Freezing one spin at a time: a lower bound for a 12-site piece of the triangular lattice in the Hubbard model

The sites, with one orbital each, lie on a triangular grid:

   1
 2   3   4       5
   6       7   8   9
    10  11
  12

The 15 nearest-neighbour bonds are 1–2–3–4, 7–8–9, 10–11, 1–3, 2–6, 3–6, 4–7, 5–8, 5–9, 6–10, 7–11 and 10–12. The Hamiltonian is H = −t Σ hᵢⱼ + U Σ nᵢ↑nᵢ↓, where hᵢⱼ = Σσ (c†ᵢσ cⱼσ + h.c.) hops along a bond. Here t = 1 and U = 3, so energies are in units of t.

We bound E₀, the lowest energy of this finite lattice model with 12 electrons, from below using only 12×12 matrices.

Bounds are rounded outwards (lower ones down, upper ones up), unless marked “about”. Gaps and percentages come from the printed numbers.

The one-electron levels are −2.830, −2.262, −1.638, −1.203, −0.144, 0, 0.523, 1, 1.126, 1.441, 1.708 and 2.278, so 12 free electrons close a shell below a gap of 0.523. Minimizing the one-body part and the interaction separately gives about −16.15. From above, the best determinant found, with Sᶻ = 1, gives −7.583 and a Lanczos vector of spin 1 over 853,776 determinants gives E₀ ≤ −8.633, a correlation energy of 1.050.

Every multiplet has a state with six electrons of each spin. Write H = H↑ + H↓, where H↑ has the up spins' one-body terms and half of the interaction. The down electrons don't move in H↑ (a Falicov–Kimball model), so its minimum is found by freezing them on six sites, raising those by 1.5, and filling the lowest six levels. H↓ has the same minimum. There are 924 patterns, in 672 symmetry classes, and all were bounded in interval arithmetic in 0.03 s. These are the lowest eight and the highest two. A bond is cut if just one of its ends holds a frozen electron.

frozen on | equivalent patterns | bonds cut | moving electrons there | energy ≥
{2, 3, 5, 7, 9, 10} | 1 | 13 | 1.41 | −5.2378
{2, 3, 5, 7, 8, 10} | 2 | 12 | 1.46 | −5.1830
{2, 3, 5, 7, 8, 9} | 1 | 7 | 1.73 | −5.1018
{2, 3, 5, 8, 9, 10} | 1 | 9 | 1.73 | −5.0892
{2, 3, 5, 8, 10, 11} | 2 | 11 | 1.53 | −5.0399
{2, 5, 7, 8, 9, 10} | 1 | 8 | 1.72 | −5.0339
{2, 3, 4, 5, 8, 10} | 2 | 11 | 1.51 | −5.0254
{2, 3, 5, 9, 10, 11} | 1 | 10 | 1.59 | −5.0110
{4, 6, 7, 10, 11, 12} | 1 | 4 | 2.22 | −3.6913
{1, 4, 7, 10, 11, 12} | 1 | 5 | 2.20 | −3.6731

With {2, 3, 5, 7, 9, 10} frozen, the filled levels are −2.068, −1.519, −0.992, −0.605, −0.054 and 0, and the next is 1.386. No pattern cuts more than its 13 bonds. Before rounding, the filled levels add up to the table's first energy, so E₀ ≥ 2×(−5.2378) = −10.4756. That closes 75% of the distance from −16.15 to the upper bound and leaves 175% of the correlation energy.

Nothing yet makes the frozen and the moving electrons share one density, as the two spins do at Sᶻ = 0 in any multiplet. Adding Σ wᵢ(nᵢ↑ − nᵢ↓) to H↑ and subtracting it from H↓ leaves H unchanged, and keeps the halves mirror images. A moving electron now pays wᵢ and a frozen one −wᵢ. The table gives mean densities per spin and site for the pattern above, each rounded on its own, and tuned values of w, with w₁ = 0.

equivalent sites | frozen | moving | trial state | w
1 | 0 | 0.78 | 0.48 | 0
2 | 1 | 0.22 | 0.47 | −0.13
3 | 1 | 0.26 | 0.50 | −0.09
4 | 0 | 0.80 | 0.56 | 0.2
5, 9 | 1 | 0.19 | 0.46 | −0.14
6 | 0 | 0.75 | 0.49 | −0.04
7 | 1 | 0.26 | 0.54 | 0.04
8 | 0 | 0.59 | 0.52 | −0.21
10 | 1 | 0.28 | 0.51 | 0.04
11 | 0 | 0.79 | 0.52 | 0.08
12 | 0 | 0.88 | 0.51 | 0.08

lowest patterns now | bonds cut | filled levels' sum ≥ | Σw over the pattern | energy ≥
{2, 3, 4, 5, 7, 10} | 11 | −4.8526 | −0.08 | −4.7726
{2, 3, 4, 5, 9, 10} | 10 | −5.0319 | −0.26 | −4.7719
{1, 4, 6, 8, 11, 12} | 13 | −4.6605 | 0.11 | −4.7705
{2, 3, 4, 5, 11, 12} | 10 | −4.7686 | 0 | −4.7686
{2, 3, 5, 7, 9, 10} | 13 | −5.1874 | −0.42 | −4.7674
{1, 4, 5, 9, 10, 11} | 9 | −4.7256 | 0.04 | −4.7656

So E₀ ≥ 2×(−4.7726) = −9.5452, and the gap shrinks by 50%, to 87% of the correlation energy. For other U and electron numbers N the same steps give:

U | N | a lowest pattern at w = 0 | bonds cut | E₀ ≥ | with tuned w | E₀ ≤ (determinant)
−4 | 12 | {1, 4, 6, 8, 11, 12} | 13 | −33.191 | −32.514 | −30.614
0.5 | 12 | {2, 3, 5, 7, 8, 9} | 7 | −15.036 | −14.626 | −14.557
2 | 12 | {2, 3, 5, 7, 9, 10} | 13 | −12.034 | −11.014 | −9.877
4 | 12 | {2, 3, 5, 7, 9, 10} | 13 | −9.191 | −8.381 | −6.024
8 | 12 | {2, 3, 5, 7, 9, 10} | 13 | −5.903 | −5.472 | −3.192
16 | 12 | {2, 3, 5, 7, 9, 10} | 13 | −3.240 | −3.084 | −1.618
3 | 6 | {1, 4, 12} | 5 | −12.691 | −12.055 | −11.090
3 | 8 | {1, 2, 5, 12} | 6 | −13.689 | −12.915 | −11.717
3 | 10 | {1, 2, 5, 6, 9} | 6 | −12.362 | −12.024 | −10.585
3 | 14 | {1, 2, 3, 5, 8, 9, 10} | 7 | −6.071 | −5.020 | −3.160
3 | 16 | {1, 2, 3, 6, 7, 8, 10, 11} | 5 | 0.082 | 0.927 | 2.324
3 | 18 | {1, 2, 3, 4, 6, 7, 8, 10, 11} | 3 | 7.481 | 8.366 | 9.216